A donor in a parabolic dot

The confinement has ω_x = 2, ω_y = 2 and ω_z = 0.5. In effective atomic units and without spin, H = ½p² + 2x² + 2y² + 0.125z² − 1/r. Enclose E, the lowest level with L_z = m = 0 and odd parity under z → −z, in the 3D continuum.

Bounds, including intermediate ones, are rounded outwards (lower ones down, upper ones up). Gaps and percentages come from the printed numbers.

Expanded, H = H₀ − 1/r with H₀ = ½p² + 2ρ² + 0.125z², where ρ² = x² + y². Its transverse frequency is 2. Its spectrum in the sector starts at E₀ = 2 + 1.5·0.5 = 2.75.

Dropping the harmonic terms leaves the Coulomb level n = 2, so E ≥ −1/8. Giving 0.135p² to the attraction puts its level n = 2 at −0.125/0.27. Then H₀ − 0.135p² starts at 2.75·√0.73 ≥ 2.3496. Together, E ≥ 1.8866. From above, the trial function r e^(−λr) with nℓ = 2p has ⟨H⟩ = 0.5λ² − 0.5λ + 6.5625/λ², and λ = 2 gives E ≤ 2.6407.

To prove E ≥ ε, show that H − ε has no negative eigenvalue. For a share t of the kinetic energy, write H − ε = [t(p² + λ²)/2 − 1/r] + W. The bracket is diagonal in the Sturmians, which are Coulomb functions with the common exponent λ and ⟨1/r⟩ = 1. Its entries are tλn − 1, with n = radial nodes + ℓ + 1, so only the first few are negative. If W ≥ 0, then W ≥ WP(PWP)⁻¹PW for any projector P (Aronszajn), and with P on a few Sturmians that leaves a finite matrix. For one function φ, with w = ⟨s, Wφ⟩ on each Sturmian s, the determinant changes sign, so that one negative eigenvalue is lifted, if ⟨φ, Wφ⟩ + Σw²/(tλn − 1) < 0. Sturmians left out of a table have w = 0.

Take t = 0.17, λ = 2.5 and ε = 1.974. Then H₀ − 0.085p² starts at 2.75·√0.83 ≥ 2.5053. That is at least ε + tλ²/2 = 2.50525, so W ≥ 0. For the single Sturmian φ with nℓ = 2p,
  Wφ = [4.15/r − 5.099 + 2ρ² + 0.125z²]φ.
The table has each operator's element between s and φ at λ = 1. By scaling, w is their sum with the weights −5.099/2.5 = −2.0396, 2/2.5³ = 0.128 and 0.125/2.5³ = 0.008, plus 4.15 for s = φ.
s (nℓ) | overlap | ρ² | z² | w | tλn − 1 | w²/(tλn − 1)
2p | 2 | 6 | 9 | 0.9108 | −0.15 | −5.530
3p | −1 | −9 | −27/2 | 0.7796 | 0.275 | 2.210
4p | 0 | 9√10/5 | 27√10/10 | 0.7969 | 0.7 | 0.9072
4f | 0 | −12√10/5 | 12√10/5 | −0.9107 | 0.7 | 1.185
5p | 0 | −3√5/5 | −9√5/10 | −0.1878 | 1.125 | 0.03135
5f | 0 | 6√5/5 | −6√5/5 | 0.3220 | 1.125 | 0.09216
The last column and ⟨φ, Wφ⟩ = 0.9108 add up to −0.19 < 0. That lifts the bracket's only negative entry, so E ≥ 1.974.

A mixture φ = Σ c·s does better, at t = 0.16, λ = 2.5 and ε = 1.995. Then H₀ − 0.08p² starts at 2.75·√0.84 ≥ 2.5204. That covers ε + tλ²/2 = 2.495. With ⟨X⟩ for ⟨s, Xφ⟩ at λ = 2.5,
  w = ⟨s, Wφ⟩ = 2.1·n·c − 5.12⟨1⟩ + 2⟨ρ²⟩ + 0.125⟨z²⟩.
s (nℓ) | c | ⟨1⟩ | ⟨ρ²⟩ | ⟨z²⟩ | w | tλn − 1 | w²/(tλn − 1)
2p | 15 | 13.200 | 6.6380 | 11.171 | 10.088 | −0.2 | −508.84
3p | −3 | −8.96754 | −10.2122 | −18.3541 | 4.2951 | 0.2 | 92.239
4p | −1 | 0.297367 | 5.55283 | 12.1692 | 2.7043 | 0.6 | 12.189
4f | 1 | 1.6000 | −6.5768 | 12.337 | −11.403 | 0.6 | 216.71
5p | 0 | 0.84853 | 0.77994 | −1.5454 | −2.9778 | 1 | 8.8673
5f | 0 | −0.56569 | 0.20864 | −6.3180 | 2.5239 | 1 | 6.3701
6p | 0 | 0 | −1.8842 | −1.8000 | −3.9934 | 1.4 | 11.391
6f | 0 | 0 | 2.6191 | 0.26088 | 5.2708 | 1.4 | 19.844
6h | 0 | 0 | −2.1636 | 2.1636 | −4.0568 | 1.4 | 11.755
7p | 0 | 0 | 0.51926 | 0.61662 | 1.1156 | 1.8 | 0.691
7f | 0 | 0 | −0.88804 | 0.36223 | −1.7308 | 1.8 | 1.6643
7h | 0 | 0 | 0.62458 | −0.62458 | 1.1711 | 1.8 | 0.762
Here Σ cw = 124.3 and the last column sums to −126.4. Their total is negative, so E ≥ 1.995.

Now P takes all Sturmians with n ≤ N. The upper bound is Rayleigh–Ritz's in the same shells, with its own λ, and both are checked in interval arithmetic.
N | functions | λ | t | lower | upper | gap/binding | seconds, given λ
2 | 1 | 2.4 | 0.178 | 1.978 | 2.65 | 0.93 | 0.02
3 | 2 | 3.5 | 0.102 | 1.981 | 2.46 | 0.67 | 0.02
4 | 4 | 2.6 | 0.1525 | 2.015 | 2.15 | 0.19 | 0.02
6 | 9 | 3 | 0.1222 | 2.0261 | 2.052 | 0.036 | 0.03
8 | 16 | 3 | 0.1218 | 2.02894 | 2.0329 | 0.0055 | 0.03
11 | 30 | 3 | 0.1217 | 2.02958 | 2.03010 | 7.2e-4 | 0.04
15 | 56 | 5 | 0.05184 | 2.0297714 | 2.0297808 | 1.3e-5 | 0.07
21 | 110 | 5 | 0.05183 | 2.02977349 | 2.02977376 | 3.7e-7 | 0.1
The binding energy obeys 0.72022624 ≤ E₀ − E ≤ 0.72022651, and relative gaps use its lower end. The earlier lower bounds fall short of the best upper one by 299% (free atom), 20% (shared kinetic energy), 7.7% (one-function projection) and 4.8% (mixture).

Keeping only the lowest angular momenta, at N = 15 and the same λ, with t searched afresh:
max ℓ | its weight in ψ at N = 21 (uncertified) | lower | upper
1 | 0.8503 | 1.957 | 2.41
3 | 0.1313 | 2.0212 | 2.101
5 | 0.0162 | 2.0286 | 2.043
7 | 0.0019 | 2.02962 | 2.0318
9 | 2.1e-4 | 2.029751 | 2.03007

The best Ritz function's moments (uncertified), with the first trial's in brackets, are ⟨1/r⟩ ≈ 0.785 (1.00), ⟨ρ²⟩ ≈ 0.474 (0.750) and ⟨z²⟩ ≈ 2.10 (1.13).

Other levels, bounded the same way:
sector | level | lower | upper | level − E ≥ | ≤
m = 0, even in z | 1 | 0.77025 | 0.77028 | −1.25953 | −1.25949
m = 1, even in z | 1 | 3.30057 | 3.30058 | 1.27079 | 1.27081
m = 1, odd in z | 1 | 4.13449 | 4.13450 | 2.10471 | 2.10473

Varying a factor on the confining frequencies:
factor | E₀ | binding at least | at most
0.3 | 0.825 | 0.42486 | 0.42487
0.7 | 1.925 | 0.61323 | 0.61324
1 | 2.75 | 0.72022 | 0.72023
1.4 | 3.85 | 0.84045 | 0.84046